Smearing bounds for a quantum plasma of three species

Point charges Z fill space on a rigid background of charge density −3/(4πr_s³), with Coulomb forces, in Hartree units. We bound the ground-state energy per particle, ε, at r_s = 0.02, 0.5, 2 and 10.

Species | Fixed share | Z | Mass | Statistics
A | 0.7 | 1 | 1 | Fermi, two flavours
B | 0.1 | 4 | 2 | Fermi, two flavours
C | 0.2 | 5 | 4 | Bose

Bounds are rounded outwards (lower ones down, upper ones up) unless marked ≈, and each species' trial energy is rounded up. Gaps come from the printed numbers.

Following Lieb and Narnhofer, smear each charge over a radius R, with a share Q(y) of it within yR. By Newton's theorem that lowers the repulsion, and with the self-energies Z²α/R added the electrostatic energy is positive. Here α = (1 + ∫₀¹Q²/y² dy)/2. The background costs ZβR²/(2r_s³) more, with β = ∫₀¹y² dQ. The best R = r_s∛(Zα/β) bounds the potential energy by −cZ^(5/3)/r_s, where c = (3/2)∛(α²β).

(a) The density ∝ (1 + 2y)(1 − y³) has Q = (7/8)y³ + (21/16)y⁴ − (7/16)y⁶ − (3/4)y⁷, so Q²/y² = (49/64)y⁴ + (147/64)y⁵ + (441/256)y⁶ − (49/64)y⁷ − (315/128)y⁸ − (63/32)y⁹ + (49/256)y¹⁰ + (21/32)y¹¹ + (9/16)y¹². Then 2α = 1 + 49/320 + 49/128 + 63/256 − 49/512 − 35/128 − 63/320 + 49/2816 + 7/128 + 9/208 = 487389/366080, and β = 21/40 + 7/8 − 21/64 − 7/12 = 469/960. So ∛(α/β) = 1.109 and c ≤ 0.9007.

(b) The density ∝ y³(1 + 3y³)(1 − y) has Q = (35/12)y⁶ − (5/2)y⁷ + (35/6)y⁹ − (21/4)y¹⁰, so Q²/y² = (1225/144)y¹⁰ − (175/12)y¹¹ + (25/4)y¹² + (1225/36)y¹³ − (1435/24)y¹⁴ + (105/4)y¹⁵ + (1225/36)y¹⁶ − (245/4)y¹⁷ + (441/16)y¹⁸. Then 2α = 1 + 1225/1584 − 175/144 + 25/52 + 175/72 − 287/72 + 105/64 + 1225/612 − 245/72 + 441/304 = 10406347/8868288, and β = 35/16 − 35/18 + 105/22 − 35/8 = 1015/1584. So ∛(α/β) = 0.9710 and c ≤ 0.9064.

(c) The density ∝ (1 + y)(1 − y⁶) has Q = (60/67)y³ + (45/67)y⁴ − (20/67)y⁹ − (18/67)y¹⁰, so Q²/y² = (3600/4489)y⁴ + (5400/4489)y⁵ + (2025/4489)y⁶ − (2400/4489)y¹⁰ − (3960/4489)y¹¹ − (1620/4489)y¹² + (400/4489)y¹⁶ + (720/4489)y¹⁷ + (324/4489)y¹⁸. Then 2α = 1 + 720/4489 + 900/4489 + 2025/31423 − 2400/49379 − 330/4489 − 1620/58357 + 400/76313 + 40/4489 + 324/85291 = 28018450/21662641, and β = 36/67 + 30/67 − 180/737 − 15/67 = 381/737. So ∛(α/β) = 1.077 and c ≤ 0.9003.

The uniform ball has α = β = 3/5 and c = 9/10, the best of these. Here ⟨Z^(5/3)⟩ = 0.7 + 0.1 × 10.0794 + 0.2 × 14.6201 = 4.63196, which one radius for all would raise to ∛(⟨Z²⟩²⟨Z⟩) = ∛(7.3² × 2.1) = 4.81898. Ideal Fermi seas bound the kinetic energy by (0.7 × 0.531205 + 0.1 × 0.0725827)/r_s² ≈ 0.379102/r_s². From above, fermions take the best of a Fermi sea, a polarized one and a polarized determinant of Gaussians on a bcc lattice while bosons take a Bogoliubov state or a bcc crystal of Gaussians. The species are either mixed but independent, or apart in neutral domains, and the table has each one's energy per particle.

r_s | 0.02 | 0.5 | 2 | 10
ε ≥, uniform balls of one radius | 730.9 | −7.158 | −2.074 | −0.4300
ε ≥, (a) | 739.1 | −6.828 | −1.992 | −0.4135
ε ≥, (b) | 737.8 | −6.881 | −2.005 | −0.4161
ε ≥, (c) | 739.2 | −6.824 | −1.991 | −0.4133
ε ≥, uniform balls with R ∝ ∛Z | 739.3 | −6.822 | −1.990 | −0.4131
A mixed | 1312.2 (sea) | 1.490 (sea) | −0.026 (sea) | −0.0348 (crystal)
B mixed | 48.7 (sea) | −7.773 (crystal) | −2.270 (crystal) | −0.4902 (crystal)
C mixed | −189.5 (Bogoliubov) | −17.170 (crystal) | −4.704 (crystal) | −0.9862 (crystal)
ε ≤, mixed | 885.6 | −3.168 | −1.186 | −0.2706
A apart | 2739.5 (sea) | 3.504 (sea) | 0.048 (sea) | −0.0425 (crystal)
B apart | 317.3 (sea) | −12.064 (crystal) | −3.763 (crystal) | −0.8359 (crystal)
C apart | −239.1 (Bogoliubov) | −21.451 (crystal) | −5.956 (crystal) | −1.2566 (crystal)
ε ≤, apart | 1901.6 | −3.043 | −1.533 | −0.3646
best gap/(0.9⟨Z^(5/3)⟩/r_s) | 70% | 44% | 22% | 12%

With each species in its own neutral domain, the kinetic bound becomes 0.795390/r_s², so ε ≥ 1780.0 at r_s = 0.02. That exceeds the upper bound, so there they don't separate in that way.